A lower bound worked in full for SbH₂⁻ with Sb–H at 3 Å, (4e, 4o)

The model geometry is C2v, with these bond lengths in Å: each Sb–H 1.74. Angle: H1–Sb–H2 90°. From there Sb–H1 and Sb–H2 are set to 3 Å, the pieces moving rigidly. H is the Coulomb Hamiltonian of 4 electrons in the 4 natural orbitals of a ¹A₁ CASSCF/def2-SVP (core potential on Sb) solution, with 11 inner orbitals (5 a₁, 1 a₂, 3 b₁, 2 b₂) kept full.

Orbitals (C2v labels; main atomic weights):
1 (b₂): σ(Sb–H); H 1s 59%, Sb 5p 40%
2 (a₁): σ(Sb–H); H 1s 58%, Sb 5p 41%
3 (a₁): σ*(Sb–H); Sb 5p 57%, H 1s 41%
4 (b₂): σ*(Sb–H); Sb 5p 59%, H 1s 40%

With E_pq = Σ_σ a†_pσ a_qσ, and leaving out the constant energy of the nuclei and inner orbitals, H = Σ h_pq E_pq + ½ Σ (pq|rs)(E_pq E_rs − δ_qr E_ps). The integrals below, rounded to whole millihartrees (mEh), define this finite model, whose lower bounds say nothing about the continuum. Those not related to them by permutation symmetry are zero.
h₁₁ = −815, h₂₂ = −807, h₃₃ = −692, h₄₄ = −684, h₁₄ = 55, h₂₃ = −55
(11|11) = 269, (22|22) = 264, (33|33) = 281, (44|44) = 277, (11|22) = 261, (11|33) = 259, (11|44) = 264, (22|33) = 265, (22|44) = 254, (33|44) = 264
(12|12) = 97, (13|13) = 61, (14|14) = 84, (23|23) = 83, (24|24) = 60, (34|34) = 68
(11|14) = −31, (11|23) = 37, (12|13) = 66, (12|24) = −67, (12|34) = −78, (13|24) = −60, (13|34) = −54, (14|22) = −34, (14|23) = −75, (14|33) = −17, (14|44) = −3, (22|23) = 27, (23|33) = 6, (23|44) = 15, (24|34) = 54

Enclose its lowest singlet energy E by a trial state and a certificate short enough to check.

Energy bounds are rounded outwards (lower ones down, upper ones up), and floors on eigenvalues and the certificate's constant are rounded down. Gaps come from the printed energies.

The determinant Φ with occupations |2200⟩ has E₀ = 2h₁₁ + 2h₂₂ + (11|11) + (22|22) + 4(11|22) − 2(12|12) = −1861. These orthogonal functions have its spin:
E₄₁²Φ/2, with coupling to Φ (14|14) = 84, lies −2h₁₁ + 2h₄₄ − (11|11) + (44|44) − 4(11|22) + 4(22|44) + 2(12|12) − 2(24|24) = 316 above it
E₃₂²Φ/2, with coupling to Φ (23|23) = 83, lies −2h₂₂ + 2h₃₃ − (22|22) + (33|33) − 4(11|22) + 4(11|33) + 2(12|12) − 2(13|13) = 311 above it
E₃₁E₄₂Φ, with squared norm 4 and coupling to Φ 4(13|24) − 2(14|23) = −90
E₃₁²E₄₂²Φ/4, with coupling to Φ 0
On Φ and these, H − E₀ has the lower triangle [0; 84, 316; 83, 0, 311; −90, 306, 306, 1540; 0, 83, 84, −90, 587]. The coefficients 1, −0.38, −0.38, 0.18, 0.12 give E ≤ −1861 − 113.2724/1.4328 ≤ −1940.05. Full CI, which is numerically exact, gives E ≤ −1976.083, so the correlation energy E₀ − E is 115.083 mEh.

On 4 electrons, H is a sum over pairs of K = (h + h′)/3 + v, where h and h′ act on the pair's two electrons and v is their repulsion. A singlet has on average 3 singlet and 3 triplet pairs. Each costs at least K's lowest eigenvalue for its spin (the D condition). The normalized pair 11 has 2×(−815)/3 + 269 = −274.3, and 12 has (−815 − 807)/3 + 261 ± 97. Here are K's blocks, as rounded lower triangles, each with a floor on its eigenvalues that was proved by exact elimination.
Singlet 11, 14, 22, 23, 33, 44: [−274.3; −17.9, −151.7; 97.0, −94.8, −274.0; 93.3, −138.0, 12.3, −151.7; 61.0, −76.4, 83.0, −17.4, −180.3; 84.0, 21.7, 60.0, 76.4, 68.0, −179.0] ≥ −426.3
Singlet 12, 13, 24, 34: [−182.7; 84.7, −182.3; −82.7, −153.0, −183.0; −135.0, −52.7, 50.7, −126.7] ≥ −335.7
Triplet 12, 13, 24, 34: [−376.7; −47.3, −304.3; −51.3, −3.0, −303.0; 15.0, −55.3, −57.3, −262.7] ≥ −426.4
Triplet 14, 23: [−319.7; −18.0, −317.7] ≥ −336.8
So E ≥ −3×426.3 − 3×426.4 = −2558.1, a gap of 506% of the correlation energy.

Holes give the Q condition. The full shell has the Fock elements F₁₁ = −815 + 269 + 2×261 − 97 + 2×259 − 61 + 2×264 − 84 = 780, F₂₂ = −807 + 264 + 2×261 − 97 + 2×265 − 83 + 2×254 − 60 = 777, F₃₃ = −692 + 281 + 2×259 − 61 + 2×265 − 83 + 2×264 − 68 = 953, F₄₄ = −684 + 277 + 2×264 − 84 + 2×254 − 60 + 2×264 − 68 = 945, F₁₄ = 40 and F₂₃ = −38, and the energy tr(h + F) = 457. Its 4 holes have −F for h and the same repulsion, and form 3 singlet and 3 triplet pairs.
Singlet 11, 14, 22, 23, 33, 44: [−251.0; −62.7, −227.0; 97.0, −94.8, −254.0; 93.3, −138.0, 56.1, −228.7; 61.0, −76.4, 83.0, 26.4, −354.3; 84.0, −23.1, 60.0, 76.4, 68.0, −353.0] ≥ −452.6
Singlet 12, 13, 24, 34: [−161.0; 115.7, −257.7; −114.3, −153.0, −260.0; −135.0, −84.3, 81.7, −300.7] ≥ −411.9
Triplet 12, 13, 24, 34: [−355.0; −16.3, −379.7; −19.7, −3.0, −380.0; 15.0, −23.7, −26.3, −436.7] ≥ −454.4
Triplet 14, 23: [−395.0; −18.0, −394.7] ≥ −412.9
So E ≥ 457 − 3×452.6 − 3×454.4 = −2264.0, a gap of 250%.

Subtracting squares first does better. Let γ_pq = ⟨E_pq⟩ and Γ_pq,rs = Σ_στ ⟨a†_pσ a†_qτ a_sτ a_rσ⟩ = Γ_qp,sr = Γ_rs,pq in a real state, so that ⟨H⟩ = Σ h_pq γ_pq + ½ Σ (pr|qs) Γ_pq,rs. ‖B‖² is ⟨B†B⟩ summed over any spin components, P†_pq = a†_p↑a†_q↓ + a†_q↑a†_p↓ (one term if p = q), and σ_pq = a†_p σ a_q with Pauli's matrices.
s₁ = ‖P†₁₂ − 0.71P†₂₄ + 0.64P†₁₃ − 0.53P†₃₄‖² = 4.3892 − 1.4096γ₁₁ − 1.5041γ₂₂ − 0.6905γ₃₃ − 0.785γ₄₄ + 2.0984γ₁₄ − 2.0326γ₂₃ + Γ₁₂,₁₂ + Γ₁₂,₂₁ + 0.4096Γ₁₃,₁₃ + 0.4096Γ₁₃,₃₁ + 0.5041Γ₂₄,₂₄ + 0.5041Γ₂₄,₄₂ + 0.2809Γ₃₄,₃₄ + 0.2809Γ₃₄,₄₃ + 1.28Γ₁₂,₁₃ − 1.42Γ₁₂,₂₄ + 1.28Γ₁₂,₃₁ − 1.06Γ₁₂,₃₄ − 1.42Γ₁₂,₄₂ − 1.06Γ₁₂,₄₃ − 0.9088Γ₁₃,₂₄ − 0.6784Γ₁₃,₃₄ − 0.9088Γ₁₃,₄₂ − 0.6784Γ₁₃,₄₃ + 0.7526Γ₂₄,₃₄ + 0.7526Γ₂₄,₄₃
s₂ = ‖P†₁₁ + 0.99P†₂₂ + 0.41P†₄₄ + 0.39P†₃₃‖² = 2.3003 − γ₁₁ − 0.9801γ₂₂ − 0.1521γ₃₃ − 0.1681γ₄₄ + 0.5Γ₁₁,₁₁ + 0.49005Γ₂₂,₂₂ + 0.07605Γ₃₃,₃₃ + 0.08405Γ₄₄,₄₄ + 0.99Γ₁₁,₂₂ + 0.39Γ₁₁,₃₃ + 0.41Γ₁₁,₄₄ + 0.3861Γ₂₂,₃₃ + 0.4059Γ₂₂,₄₄ + 0.1599Γ₃₃,₄₄
s₃ = ‖P†₁₁ + 0.7P†₂₃ − 0.65P†₁₄ + 0.24P†₄₄‖² = 2.8826 − 1.4225γ₁₁ − 0.49γ₂₂ − 0.49γ₃₃ − 0.4801γ₄₄ + 1.612γ₁₄ + 0.5Γ₁₁,₁₁ + 0.4225Γ₁₄,₁₄ + 0.4225Γ₁₄,₄₁ + 0.49Γ₂₃,₂₃ + 0.49Γ₂₃,₃₂ + 0.0288Γ₄₄,₄₄ − 1.3Γ₁₁,₁₄ + 1.4Γ₁₁,₂₃ + 0.24Γ₁₁,₄₄ − 0.91Γ₁₄,₂₃ − 0.91Γ₁₄,₃₂ − 0.312Γ₁₄,₄₄ + 0.336Γ₂₃,₄₄
s₄ = ‖P†₂₂ − 0.73P†₁₄ + 0.71P†₂₃ + 0.27P†₃₃‖² = 3.1469 − 0.5329γ₁₁ − 1.5041γ₂₂ − 0.577γ₃₃ − 0.5329γ₄₄ − 1.8034γ₂₃ + 0.5329Γ₁₄,₁₄ + 0.5329Γ₁₄,₄₁ + 0.5Γ₂₂,₂₂ + 0.5041Γ₂₃,₂₃ + 0.5041Γ₂₃,₃₂ + 0.03645Γ₃₃,₃₃ − 1.46Γ₁₄,₂₂ − 1.0366Γ₁₄,₂₃ − 1.0366Γ₁₄,₃₂ − 0.3942Γ₁₄,₃₃ + 1.42Γ₂₂,₂₃ + 0.27Γ₂₂,₃₃ + 0.3834Γ₂₃,₃₃
s₅ = ‖E₁₄ − 0.98E₂₃ + 0.52E₄₁ − 0.52E₃₂‖² = 0.2704γ₁₁ + 0.2704γ₂₂ + 0.9604γ₃₃ + γ₄₄ + 1.2704Γ₁₄,₄₁ + 1.2308Γ₂₃,₃₂ + 1.04Γ₁₁,₄₄ − 2.0592Γ₁₂,₄₃ − 2.5008Γ₁₃,₄₂ + 1.0192Γ₂₂,₃₃
s₆ = ‖E₃₄ + 0.87E₂₄ − 0.71E₁₂ + 0.28E₄₂‖² = 0.5825γ₂₂ + 1.7569γ₄₄ + 0.5041Γ₁₂,₂₁ + 0.8353Γ₂₄,₄₂ + Γ₃₄,₄₃ − 0.3976Γ₁₂,₂₄ − 1.2354Γ₁₄,₂₂ − 1.42Γ₁₄,₂₃ + 0.4872Γ₂₂,₄₄ + 0.56Γ₂₃,₄₄ + 1.74Γ₂₄,₄₃
s₇ = ‖P†₁₁ − 0.93P†₁₄ + 0.8P†₂₂ + 0.44P†₃₃‖² = 3.5634 − 1.8649γ₁₁ − 0.64γ₂₂ − 0.1936γ₃₃ − 0.8649γ₄₄ + 1.86γ₁₄ + 0.5Γ₁₁,₁₁ + 0.8649Γ₁₄,₁₄ + 0.8649Γ₁₄,₄₁ + 0.32Γ₂₂,₂₂ + 0.0968Γ₃₃,₃₃ − 1.86Γ₁₁,₁₄ + 0.8Γ₁₁,₂₂ + 0.44Γ₁₁,₃₃ − 1.488Γ₁₄,₂₂ − 0.8184Γ₁₄,₃₃ + 0.352Γ₂₂,₃₃
s₈ = ‖σ₁₁ + 0.8σ₂₂ − 0.28σ₂₃‖² = 3γ₁₁ + 1.92γ₂₂ + 0.2352γ₃₃ − 1.344γ₂₃ − 3Γ₁₁,₁₁ − 1.6Γ₁₂,₁₂ − 3.2Γ₁₂,₂₁ − 1.92Γ₂₂,₂₂ − 0.1568Γ₂₃,₂₃ − 0.0784Γ₂₃,₃₂ + 0.56Γ₁₂,₁₃ + 1.12Γ₁₂,₃₁ + 1.344Γ₂₂,₂₃
s₉ = ‖E₂₁ + 0.8E₁₃ − 0.72E₃₄ − 0.53E₄₃‖² = γ₁₁ + 0.9209γ₃₃ + 0.5184γ₄₄ + Γ₁₂,₂₁ + 0.64Γ₁₃,₃₁ + 0.7993Γ₃₄,₄₃ + 1.6Γ₁₁,₂₃ − 1.44Γ₁₃,₂₄ − 0.848Γ₁₃,₃₄ − 1.06Γ₁₄,₂₃ − 1.152Γ₁₄,₃₃ + 0.7632Γ₃₃,₄₄
s₁₀ = ‖P†₁₂ + 0.92P†₂₄ − 0.8P†₁₃ − 0.31P†₃₄‖² = 5.165 − 1.64γ₁₁ − 1.8464γ₂₂ − 0.7361γ₃₃ − 0.9425γ₄₄ − 2.336γ₁₄ + 2.1704γ₂₃ + Γ₁₂,₁₂ + Γ₁₂,₂₁ + 0.64Γ₁₃,₁₃ + 0.64Γ₁₃,₃₁ + 0.8464Γ₂₄,₂₄ + 0.8464Γ₂₄,₄₂ + 0.0961Γ₃₄,₃₄ + 0.0961Γ₃₄,₄₃ − 1.6Γ₁₂,₁₃ + 1.84Γ₁₂,₂₄ − 1.6Γ₁₂,₃₁ − 0.62Γ₁₂,₃₄ + 1.84Γ₁₂,₄₂ − 0.62Γ₁₂,₄₃ − 1.472Γ₁₃,₂₄ + 0.496Γ₁₃,₃₄ − 1.472Γ₁₃,₄₂ + 0.496Γ₁₃,₄₃ − 0.5704Γ₂₄,₃₄ − 0.5704Γ₂₄,₄₃

In ⟨H⟩ − 95.1s₁ − 65.4s₂ − 42s₃ − 42s₄ − 15s₅ − 10s₆ − 22s₇ − 7.2s₈ − 21s₉ − 4.3s₁₀, these coefficients change:
constant: −4.3892×95.1 − 2.3003×65.4 − 2.8826×42 − 3.1469×42 − 3.5634×22 − 5.165×4.3 ≥ −921.7
γ₁₁: −815 + 1.4096×95.1 + 65.4 + 1.4225×42 + 0.5329×42 − 0.2704×15 + 1.8649×22 − 3×7.2 − 21 + 1.64×4.3 ≈ −532
γ₂₂: −807 + 1.5041×95.1 + 0.9801×65.4 + 0.49×42 + 1.5041×42 − 0.2704×15 − 0.5825×10 + 0.64×22 − 1.92×7.2 + 1.8464×4.3 ≈ −517.79
γ₃₃: −692 + 0.6905×95.1 + 0.1521×65.4 + 0.49×42 + 0.577×42 − 0.9604×15 + 0.1936×22 − 0.2352×7.2 − 0.9209×21 + 0.7361×4.3 ≈ −599.59
γ₄₄: −684 + 0.785×95.1 + 0.1681×65.4 + 0.4801×42 + 0.5329×42 − 15 − 1.7569×10 + 0.8649×22 − 0.5184×21 + 0.9425×4.3 ≈ −576.18
γ₁₄: 110 − 2.0984×95.1 − 1.612×42 − 1.86×22 + 2.336×4.3 ≈ −188.14
γ₂₃: −110 + 2.0326×95.1 + 1.8034×42 + 1.344×7.2 − 2.1704×4.3 ≈ 159.39
Γ₁₁,₁₁: 134.5 − 0.5×65.4 − 0.5×42 − 0.5×22 + 3×7.2 = 91.4
Γ₁₂,₁₂: 261 − 95.1 + 1.6×7.2 − 4.3 = 173.12
Γ₁₂,₂₁: 97 − 95.1 − 0.5041×10 + 3.2×7.2 − 21 − 4.3 ≈ −5.4
Γ₁₃,₁₃: 259 − 0.4096×95.1 − 0.64×4.3 ≈ 217.3
Γ₁₃,₃₁: 61 − 0.4096×95.1 − 0.64×21 − 0.64×4.3 ≈ 5.86
Γ₁₄,₁₄: 264 − 0.4225×42 − 0.5329×42 − 0.8649×22 ≈ 204.85
Γ₁₄,₄₁: 84 − 0.4225×42 − 0.5329×42 − 1.2704×15 − 0.8649×22 ≈ 5.79
Γ₂₂,₂₂: 132 − 0.49005×65.4 − 0.5×42 − 0.32×22 + 1.92×7.2 ≈ 85.73
Γ₂₃,₂₃: 265 − 0.49×42 − 0.5041×42 + 0.1568×7.2 ≈ 224.38
Γ₂₃,₃₂: 83 − 0.49×42 − 0.5041×42 − 1.2308×15 + 0.0784×7.2 ≈ 23.35
Γ₂₄,₂₄: 254 − 0.5041×95.1 − 0.8464×4.3 ≈ 202.42
Γ₂₄,₄₂: 60 − 0.5041×95.1 − 0.8353×10 − 0.8464×4.3 ≈ 0.07
Γ₃₃,₃₃: 140.5 − 0.07605×65.4 − 0.03645×42 − 0.0968×22 ≈ 131.87
Γ₃₄,₃₄: 264 − 0.2809×95.1 − 0.0961×4.3 ≈ 236.87
Γ₃₄,₄₃: 68 − 0.2809×95.1 − 10 − 0.7993×21 − 0.0961×4.3 ≈ 14.09
Γ₄₄,₄₄: 138.5 − 0.08405×65.4 − 0.0288×42 ≈ 131.79
Γ₁₁,₁₄: −62 + 1.3×42 + 1.86×22 = 33.52
Γ₁₁,₂₂: 97 − 0.99×65.4 − 0.8×22 ≈ 14.65
Γ₁₁,₂₃: 132 − 1.4×42 − 1.6×21 = 39.6
Γ₁₁,₃₃: 61 − 0.39×65.4 − 0.44×22 ≈ 25.81
Γ₁₁,₄₄: 84 − 0.41×65.4 − 0.24×42 − 1.04×15 ≈ 31.51
Γ₁₂,₁₃: 74 − 1.28×95.1 − 0.56×7.2 + 1.6×4.3 = −44.88
Γ₁₂,₂₄: −134 + 1.42×95.1 + 0.3976×10 − 1.84×4.3 ≈ −2.89
Γ₁₂,₃₁: 132 − 1.28×95.1 − 1.12×7.2 + 1.6×4.3 ≈ 9.09
Γ₁₂,₃₄: −120 + 1.06×95.1 + 0.62×4.3 ≈ −16.53
Γ₁₂,₄₂: −68 + 1.42×95.1 − 1.84×4.3 = 59.13
Γ₁₂,₄₃: −150 + 1.06×95.1 + 2.0592×15 + 0.62×4.3 = −15.64
Γ₁₃,₂₄: −156 + 0.9088×95.1 + 1.44×21 + 1.472×4.3 ≈ −33
Γ₁₃,₃₄: −108 + 0.6784×95.1 + 0.848×21 − 0.496×4.3 ≈ −27.81
Γ₁₃,₄₂: −150 + 0.9088×95.1 + 2.5008×15 + 1.472×4.3 ≈ −19.73
Γ₁₃,₄₃: −34 + 0.6784×95.1 − 0.496×4.3 ≈ 28.38
Γ₁₄,₂₂: −134 + 1.46×42 + 1.2354×10 + 1.488×22 = −27.59
Γ₁₄,₂₃: −156 + 0.91×42 + 1.0366×42 + 1.42×10 + 1.06×21 ≈ −37.78
Γ₁₄,₃₂: −120 + 0.91×42 + 1.0366×42 ≈ −38.24
Γ₁₄,₃₃: −108 + 0.3942×42 + 0.8184×22 + 1.152×21 ≈ −49.25
Γ₁₄,₄₄: −6 + 0.312×42 ≈ 7.1
Γ₂₂,₂₃: 54 − 1.42×42 − 1.344×7.2 ≈ −15.32
Γ₂₂,₃₃: 83 − 0.3861×65.4 − 0.27×42 − 1.0192×15 − 0.352×22 ≈ 23.38
Γ₂₂,₄₄: 60 − 0.4059×65.4 − 0.4872×10 ≈ 28.58
Γ₂₃,₃₃: 12 − 0.3834×42 ≈ −4.1
Γ₂₃,₄₄: 108 − 0.336×42 − 0.56×10 ≈ 88.29
Γ₂₄,₃₄: 30 − 0.7526×95.1 + 0.5704×4.3 ≈ −39.12
Γ₂₄,₄₃: 108 − 0.7526×95.1 − 1.74×10 + 0.5704×4.3 ≈ 21.48
Γ₃₃,₄₄: 68 − 0.1599×65.4 − 0.7632×21 ≈ 41.52
Sharing each, unrounded, among its equal moments gives new integrals, and a new K.
Singlet 11, 14, 22, 23, 33, 44: [−171.86; −20.64, −158.76; 14.65, −19.51, −173.73; 28.00, −38.01, 26.74, −124.73; 25.81, −34.82, 23.38, 34.67, −135.99; 31.51, −39.32, 28.58, 62.43, 41.52, −120.53] ≥ −188.19
Singlet 12, 13, 24, 34: [−182.21; 8.67, −154.04; −3.24, −26.37, −162.17; −16.08, −31.07, 17.74, −140.96] ≥ −188.13
Triplet 12, 13, 24, 34: [−171.41; −0.42, −165.75; 0.34, −6.64, −162.31; −0.44, 3.26, −3.74, −169.14] ≥ −171.53
Triplet 14, 23: [−170.34; 0.23, −171.43] ≥ −171.49
So E ≥ −921.7 − 3×188.19 − 3×171.53 = −2000.86, a gap of 22%, and with the short trial state −2000.86 ≤ E ≤ −1940.05.

What each square buys, with the weights optimized afresh each time:
square | E ≥ with those up to it | E ≥ with all but it
s₁ | −2181 | −2220
s₂ | −2101.5 | −2072.9
s₃ | −2070.7 | −2040.8
s₄ | −2065.0 | −2053.2
s₅ | −2058.8 | −2045.3
s₆ | −2048.9 | −2011.3
s₇ | −2041.6 | −2024.9
s₈ | −2037.6 | −2040.7
s₉ | −2004.5 | −2037.6
s₁₀ | −1999.9 | −2004.5

A semidefinite program over all squares of aa, a†a† and a†a (DQG) certifies −1977.982 (a gap of 1.7%, in 0.05 s). Adding T1 and T2′, the sums of two squares of cubic operators whose three-electron terms cancel, gives −1976.166 (a gap of 0.072%, in 0.1 s).